Extended Bose–Hubbard model on the Lieb lattice at filling 1

Each site of the infinite Lieb lattice (A sites at the corners of squares and B sites on their edges) holds any number of bosons, n = b†b. An A site (1/3 of all) has 4 neighbours, and a B site has 2 neighbours.
H = −Σ_⟨ij⟩ K_ij + 2 Σ_⟨ij⟩ n_i n_j + Σ u_i, with K_ij = b_i†b_j + h.c. and u = 4n(n − 1).
Bound e, the lowest energy per site at mean density ⟨n⟩ = 1.

Bounds and percentage ranges are rounded outwards (lower ends down, upper ends up). Gaps and other percentages come from the printed numbers.

Anderson's bound writes H as a sum of overlapping cluster Hamiltonians h, each at least its lowest level. A chemical potential handles the density: replacing u by v = u − 4.2n shifts e by −4.2. Each h conserves N = Σ n, so small N can be diagonalized (levels at or near the minimum are rounded down, to certified floors). For the tail of large N, h is bounded by a sum of one-site floors, since ±K_ij ≤ n_i + n_j, and n_i n_j ≥ 0.
A bond, from A to B, has h = −K₁₂ + 2n₁n₂ + ¼v₁ + ½v₂. On |0, 2⟩, |1, 1⟩, |2, 0⟩ it is [−0.2, −√2, 0; −√2, −1.15, −√2; 0, −√2, −0.1]. For N = 0…4 the lowest levels are 0, −2.704, −2.712, −0.523, 3.768. For whole n the floor is n² − 3.05n ≥ 2n − 6.15 on A and 2n² − 5.1n ≥ 2n − 6.2 on B, so h ≥ 2N − 12.35, which is at least −2.35 from N = 5 on. So e ≥ 4.2 + 4/3 × (−2.712) ≥ 0.584.

For the star of bonds around an A site, let h be u − 7.93n at the centre, plus the mean of 2u − 15.86n − 4K + 8n n_centre over its 4 neighbours. For N = 0…9 the lowest levels are 0, −8.764, −12.908, −15.827, −18.257, −19.72, −19.7218, −18.952, −17.674, −14.875, and none is below −10.975 from there to N = 15. For whole n the floor is 4n² − 15.93n ≥ 6n − 29.79 on the centre and 2n² − 6.965n ≥ 6n − 20.895 on each of 4 tips, so h ≥ 6N − 113.37, which is at least −17.37 from N = 16 on. The stars add up to H with u replaced by u − 7.93n, so e ≥ 7.93 + 1/3 × (−19.7218) ≥ 1.356.

Trial states bound e from above. The best Gutzwiller product of one-site states that was found has probabilities P(0), P(1), … ≈ 0.520, 0.433, 0.046, 0.001, <0.001, … with |⟨b⟩| = 0.69 on A, and 0.027, 0.718, 0.248, 0.007, <0.001, … with |⟨b⟩| = 0.81 on B. From its unrounded amplitudes, on-site energy 1.575, neighbours' interaction 1.74 and hopping −1.485 give e ≤ 1.830. Products of clusters of 2 and 1 sites, holding 1/4 of the bonds, give 1.765. Those of 4 sites, holding 9/16 of the bonds, give 1.677.

In the table, a cluster's bonds first have equal weights within a class, each with its share of its ends. Then each u, n, K_ij and n_i n_j gets its own weight. The chemical potential is optimized for every entry. Sectors up to the listed N (lower for a row's smaller clusters) are certified one by one, on symmetric states, which hold the lowest level by Perron–Frobenius. A double star is a bond and every bond that touches it. An asterisk means that the tail's floor is reached, so a higher N could do better. Gaps from the reweighted bounds to 1.677 are relative to T = 1.57, the size of the hopping energy in the cluster product.
clusters | sites | N ≤ | states in the largest sector | e ≥ (equal) | e ≥ (reweighted) | gap | seconds
bonds | 2 | 24 | 25 | 0.584 | 0.584 | 70% | 0.07
stars | 5, 3 | 16 | 359 | 1.274 | 1.356 | 20% | 0.5
double stars | 6 | 23 | 21436 | 1.317 | 1.395* | 18% | 13

For the double stars, leaving the weights of n, of u or of the bonds unoptimized gives 1.384, 1.362 or 1.348. With all weights free, also making equivalent sites agree on every P(n) up to n = 4 gives 1.396. Thus 1.396 ≤ e ≤ 1.677, and the Gutzwiller bound is too high by 9.7% to 28% of T.

With the hopping scaled by s, using reweighted stars:
s | e ≥ | Gutzwiller e ≤ | its largest |⟨b⟩|
1/4 | 2.452 | 2.667 | 0
1/2 | 2.178 | 2.466 | 0.78
3/4 | 1.792 | 2.178 | 0.78
5/4 | 0.872 | 1.435 | 0.85
3/2 | 0.345 | 0.990 | 0.88
2 | −0.810 | −0.032 | 0.92
As e is concave in s, the true hopping energy at s = 1 is at least (−0.81 − 1.677)/1 = −2.487 and at most (1.677 − 2.452)/0.75 < −1.033.